A correlation in the lattice gas on the stacked Lieb lattice with two types of bond

The infinite stacked Lieb lattice has sites A, B and C in each cell (x,y,z). With a bare letter meaning cell 0, the bonds of type 1 are the translates of A–B, A–B(−1,0,0), A–C, A–C(0,−1,0), B–B(0,0,1) and C–C(0,0,1); those of type 2 are the translates of A–A(0,0,1). Each site holds n = 0 or 1 particles. The Boltzmann weight has a factor (2/5)^(nᵢnⱼ) for each bond of type 1 and 3^(nᵢnⱼ) for each bond of type 2. Bound ⟨nᵢnⱼ⟩ on sites B and B(0,0,1), averaged over the lattice's symmetries, in any periodic Gibbs state.

Bounds are rounded outwards (lower ones down, upper ones up), and the gaps between them come from the printed numbers.

Averaging over lattice symmetries keeps a state Gibbs. In a Gibbs state any finite set of free sites has Boltzmann probabilities given its boundary (the Dobrushin–Lanford–Ruelle equations), but the boundary's distribution is unknown. So any quantity's average lies between its least and greatest conditional mean, and terms that average to zero by symmetry may be added to it first. The tables give these conditional means, with one boundary state for each distinct row of means, and in each ⟨X⟩ is the wanted average.

Let site 0 = B be free, with the boundary 1 = A, 2 = A(1,0,0), 3 = B(0,0,1), 4 = B(0,0,−1). Take X = (n₀n₃ + n₀n₄)/2, Y = n₀ and V = (n₃ + n₄)/2. By symmetry ⟨Y⟩ = ⟨V⟩.
boundary | odds 0:1 | X | Y | V | X + (1/44)(Y − V) | X + (1/5)(Y − V)
0000 | 1:1 | 0 | 1/2 | 0 | 0.011 | 1/10
0001 | 5:2 | 1/7 | 2/7 | 1/2 | 0.138 | 1/10
0011 | 25:4 | 4/29 | 4/29 | 1 | 0.118 | −0.034
0100 | 5:2 | 0 | 2/7 | 0 | 0.006 | 0.057
0101 | 25:4 | 2/29 | 4/29 | 1/2 | 0.061 | −0.003
0111 | 125:8 | 8/133 | 8/133 | 1 | 0.039 | −0.128
1100 | 25:4 | 0 | 4/29 | 0 | 0.003 | 0.028
1101 | 125:8 | 4/133 | 8/133 | 1/2 | 0.020 | −0.058
1111 | 625:16 | 16/641 | 16/641 | 1 | 79/28204 | −0.170
X + (1/44)(Y − V) is least at 1111, so ⟨X⟩ ≥ 79/28204. X + (1/5)(Y − V) is greatest at 0000 and 0001, so ⟨X⟩ ≤ 1/10.

Let sites 0 = B and 1 = B(0,0,1) be free, with the boundary 2 = A, 3 = A(1,0,0), 4 = B(0,0,−1), 5 = A(0,0,1), 6 = A(1,0,1), 7 = B(0,0,2). Take X = n₀n₁ and Y = (n₀n₄ + n₁n₇)/2. By symmetry ⟨X⟩ = ⟨Y⟩.
boundary | odds 00:01:10:11 | X | Y | X − (1/6)(X − Y) | X − (1/4)(X − Y)
000000 | 5:5:5:2 | 2/17 | 0 | 0.098 | 3/34
000001 | 25:10:25:4 | 1/16 | 7/64 | 0.070 | 0.074
000010 | 25:10:25:4 | 1/16 | 0 | 0.052 | 0.047
000011 | 125:20:125:8 | 4/139 | 7/139 | 0.032 | 0.034
000110 | 125:20:125:8 | 4/139 | 0 | 0.024 | 0.022
000111 | 625:40:625:16 | 8/653 | 14/653 | 0.014 | 0.015
001001 | 125:50:50:8 | 8/233 | 58/233 | 0.070 | 0.088
001010 | 125:50:50:8 | 8/233 | 29/233 | 0.049 | 0.057
001011 | 625:100:250:16 | 16/991 | 191/991 | 0.046 | 0.060
001110 | 625:100:250:16 | 16/991 | 133/991 | 0.036 | 0.046
001111 | 3125:200:1250:32 | 32/4607 | 0.164 | 0.033 | 0.046
010010 | 125:50:50:8 | 8/233 | 0 | 0.029 | 0.026
010011 | 625:100:250:16 | 16/991 | 58/991 | 0.023 | 0.027
010110 | 625:100:250:16 | 16/991 | 0 | 0.013 | 0.012
010111 | 3125:200:1250:32 | 32/4607 | 0.0252 | 0.010 | 0.012
011011 | 3125:500:500:32 | 32/4157 | 0.128 | 0.028 | 0.038
011110 | 3125:500:500:32 | 32/4157 | 0.064 | 0.017 | 0.022
011111 | 15625:1000:2500:64 | 0.0033 | 0.0945 | 0.019 | 0.026
110110 | 3125:500:500:32 | 32/4157 | 0 | 80/12471 | 0.006
110111 | 15625:1000:2500:64 | 0.003 | 0.028 | 0.007 | 0.009
111111 | 78125:5000:5000:128 | 0.0015 | 0.0581 | 0.011 | 0.016
X − (1/6)(X − Y) is least at 110110, so ⟨X⟩ ≥ 80/12471. X − (1/4)(X − Y) is greatest at 000000, so ⟨X⟩ ≤ 3/34.

Using every such identity gives a linear program for the boundary states' probabilities. Each row below adds one set of free sites, which replaces any that it contains. Gaps are relative to |⟨nᵢnⱼ⟩|, which is 0.0246 at the last row's midpoint.
region added | unknowns | ⟨nᵢnⱼ⟩ ≥ | ⟨nᵢnⱼ⟩ ≤ | gap | time
each single site | 27 | 0.005 | 0.050 | 183% | 0.02 s
B, B(0,0,1) | 42 | 0.015 | 0.039 | 98% | 0.02 s
B(−1,0,0), A | 144 | 0.019 | 0.035 | 65% | 0.04 s
A, A(0,0,1) | 267 | 0.019 | 0.032 | 53% | 0.1 s
B, B(0,0,1), B(0,0,2) | 327 | 0.020 | 0.031 | 45% | 0.1 s
B(−1,0,−1), B(−1,0,0), A | 591 | 0.0213 | 0.0279 | 27% | 0.5 s
B, B(0,0,1), B(0,0,2), B(0,0,3) | 795 | 0.0215 | 0.0276 | 25% | 0.8 s
B, B(0,0,1), B(0,0,2), B(0,0,3), B(0,0,4) | 1,611 | 0.0216 | 0.0275 | 24% | 5 s

In row 3, the range is [0.001, 0.118] from one region and its own symmetries alone, [0.013, 0.059] with identities between single sites and [0.017, 0.036] with those between pairs. With the weight (2/5)^(nᵢnⱼ) changed to w^(nᵢnⱼ), row 3 gives [0.003, 0.014] at w = 1/6, [0.006, 0.021] at w = 1/4, [0.055, 0.068] at w = 3/5 and [0.105, 0.112] at w = 3/4.